Counting the levels of BH⁵⁺ under −0.5 at R = 4

An electron in ℝ³ has H = −½Δ − 5/r_A − 1/r_B in atomic units, with A and B fixed 4 apart. How many states, not counting spin, lie below E = −0.5?

Intervals for energies are rounded outwards (lower ends down, upper ends up). The percentage comes from the printed numbers.

The united atom, of charge 6, has n < 6 there, or 1 + 4 + 9 + 16 + 25 = 55 states. The classical phase space holds 68.4. None of this is a proof.

With ξ = (r_A+r_B)/4, η = (r_B−r_A)/4 and axial angular momentum ±m, 2r_Ar_B(H + 0.5) splits into
X = −∂(ξ²−1)∂ + m²/(ξ²−1) + 4(ξ²−1) − 24ξ and Y = −∂(1−η²)∂ + m²/(1−η²) + 4(1−η²) − 16η.
Its positive prefactor keeps the number of negative directions, so each pair of eigenvalues with αᵢ + βⱼ < 0 is one level under −0.5, whose united-atom name has l = j+m and n = i+l+1. On Laguerre and Legendre series X and Y are diagonal plus squares. Dropping all squares gives αᵢ ≥ 4(2i+m+1) − m²/4 − 54 and βⱼ ≥ l(l+1) − 16. Keeping the squares among the first N and L coefficients raises these floors, and setting the other coefficients to zero gives ceilings. That brackets the number of levels at each m:
N | L | m=0 | m=1 | m=2 | m=3 | m=4 | m≥5 | states | time
0 | 0 | 0–48 | 0–38 | 0–26 | 0–18 | 0–10 | 0–7 | 0–246 | 1 ms
2 | 3 | 6–42 | 5–30 | 5–20 | 3–9 | 1–4 | 0 | 34–168 | 10 ms
3 | 5 | 12–37 | 9–21 | 6–11 | 3–5 | 1 | 0 | 50–113 | 20 ms
4 | 7 | 17–26 | 12–16 | 7–9 | 3 | 1 | 0 | 63–84 | 30 ms
5 | 9 | 18–23 | 12–14 | 7 | 3 | 1 | 0 | 64–73 | 30 ms
6 | 12 | 18–21 | 12–13 | 7 | 3 | 1 | 0 | 64–69 | 40 ms
8 | 16 | 18 | 12 | 7 | 3 | 1 | 0 | 64 | 40 ms

Here are the eigenvalues, each certified to a unit in its last place, and the last β with which each α has a negative sum. All of them grow with m, so the first empty m ends the list.
m = 0: α = −34.5, −26.0, −19.0, −9.6, 2.5, 16.6, …; β = −9.8, 1.9, 10.9, 16.9, 23.6, 33.1, 44.8, …. −34.5 pairs up to 33.1 (1sσ to 6hσ); −26.0 pairs up to 23.6 (2sσ to 6gσ); −19.0 pairs up to 16.9 (3sσ to 6fσ); −9.6 pairs up to 1.9 (4sσ, 5pσ); 2.5 pairs up to −9.8 (5sσ).
m = 1: α = −34.24, −24.79, −15.49, −4.36, 8.87, …; β = −3.15, 7.44, 15.71, 23.47, 33.03, 44.75, …. −34.24 pairs up to 33.03 (2pπ to 6hπ); −24.79 pairs up to 23.47 (3pπ to 6gπ); −15.49 pairs up to 7.44 (4pπ, 5dπ); −4.36 pairs up to −3.15 (5pπ).
m = 2: α = −33.580, −22.980, −12.000, 0.560, …; β = 4.000, 14.000, 22.991, 32.922, 44.744, …. −33.580 pairs up to 32.922 (3dδ to 6hδ); −22.980 pairs up to 14.000 (4dδ, 5fδ); −12.000 pairs up to 4.000 (5dδ).
m = 3: α = −32.61, −20.88, −8.50, …; β = 12.00, 22.23, 32.72, …. −32.61 pairs up to 22.23 (4fφ, 5gφ); −20.88 pairs up to 12.00 (5fφ).
m = 4: α = −31.4, −18.6, …; β = 21.2, 32.4, …. −31.4 pairs up to 21.2 (5gγ).
m = 5: α = −30.0, …; β = 32.0, …. No sum is negative.
That makes exactly 18 + 2×(12 + 7 + 3 + 1) = 64 states.

Compared with the united atom, 6fσ, 6hπ, 6hσ, 6hδ, 6gπ and 6gσ have sunk below −0.5. As 64 > 55, merging the nuclei, which does bound the ground state from below, fails for excited ones. The last level in is 6hδ, in [−0.51019, −0.51018], and the first out is 6gδ, in [−0.49983, −0.49982]. Phase space was 6.9% too high.

At R = 8, X's last terms become 16(ξ²−1) − 48ξ, and Y's 16(1−η²) − 32η.
m = 0: α = −48.1, −38.8, −24.9, −7.4, 13.1, 36.1, …; β = −21.4, −1.5, 15.2, 27.7, 34.4, 42.1, 52.9, …. −48.1 pairs up to 42.1 (1sσ to 6hσ); −38.8 pairs up to 34.4 (2sσ to 6gσ); −24.9 pairs up to 15.2 (3sσ to 5dσ); −7.4 pairs up to −1.5 (4sσ, 5pσ); 13.1 pairs up to −21.4 (5sσ).
m = 1: α = −45.7, −33.1, −17.1, 2.0, 23.8, …; β = −10.7, 7.8, 22.8, 33.5, 42.1, 53.0, …. −45.7 pairs up to 42.1 (2pπ to 6hπ); −33.1 pairs up to 22.8 (3pπ to 5fπ); −17.1 pairs up to 7.8 (4pπ, 5dπ); 2.0 pairs up to −10.7 (5pπ).
m = 2: α = −42.4, −27.4, −9.4, 11.2, …; β = 0.5, 17.5, 31.1, 41.9, 53.1, …. −42.4 pairs up to 41.9 (3dδ to 6hδ); −27.4 pairs up to 17.5 (4dδ, 5fδ); −9.4 pairs up to 0.5 (5dδ).
m = 3: α = −38.6, −21.5, −1.9, …; β = 12.0, 27.9, 41.0, …. −38.6 pairs up to 27.9 (4fφ, 5gφ); −21.5 pairs up to 12.0 (5fφ).
m = 4: α = −34.4, −15.6, …; β = 24.1, 39.3, …. −34.4 pairs up to 24.1 (5gγ).
m = 5: α = −30.0, …; β = 37.1, …. No sum is negative.
That makes exactly 17 + 2×(11 + 7 + 3 + 1) = 61 states. From R = 4, the list loses 6gπ and 6fσ.

At R = 16, X's last terms become 64(ξ²−1) − 96ξ, and Y's 64(1−η²) − 64η.
m = 0: α = −86.0, −62.2, −33.2, −0.3, 36.1, 75.6, …; β = −45.2, −9.2, 23.2, 51.3, 72.8, 74.3, 86.5, …. −86.0 pairs up to 74.3 (1sσ to 6hσ); −62.2 pairs up to 51.3 (2sσ to 5fσ); −33.2 pairs up to 23.2 (3sσ to 5dσ); −0.3 pairs up to −9.2 (4sσ, 5pσ); 36.1 pairs up to −45.2 (5sσ).
m = 1: α = −75.5, −48.8, −17.7, 17.0, 55.1, …; β = −26.4, 8.0, 38.4, 64.0, 80.3, …. −75.5 pairs up to 64.0 (2pπ to 5gπ); −48.8 pairs up to 38.4 (3pπ to 5fπ); −17.7 pairs up to 8.0 (4pπ, 5dπ); 17.0 pairs up to −26.4 (5pπ).
m = 2: α = −64.6, −35.4, −2.3, 34.2, …; β = −7.3, 25.3, 53.6, 76.4, …. −64.6 pairs up to 53.6 (3dδ to 5gδ); −35.4 pairs up to 25.3 (4dδ, 5fδ); −2.3 pairs up to −7.3 (5dδ).
m = 3: α = −53.3, −21.9, 13.2, …; β = 12.0, 42.8, 69.0, …. −53.3 pairs up to 42.8 (4fφ, 5gφ); −21.9 pairs up to 12.0 (5fφ).
m = 4: α = −41.8, −8.2, …; β = 31.5, 60.5, …. −41.8 pairs up to 31.5 (5gγ).
m = 5: α = −30.0, …; β = 51.4, …. No sum is negative.
That makes exactly 16 + 2×(10 + 6 + 3 + 1) = 56 states. From R = 4, the list loses 6hδ, 6hπ, 6gπ, 6gσ and 6fσ.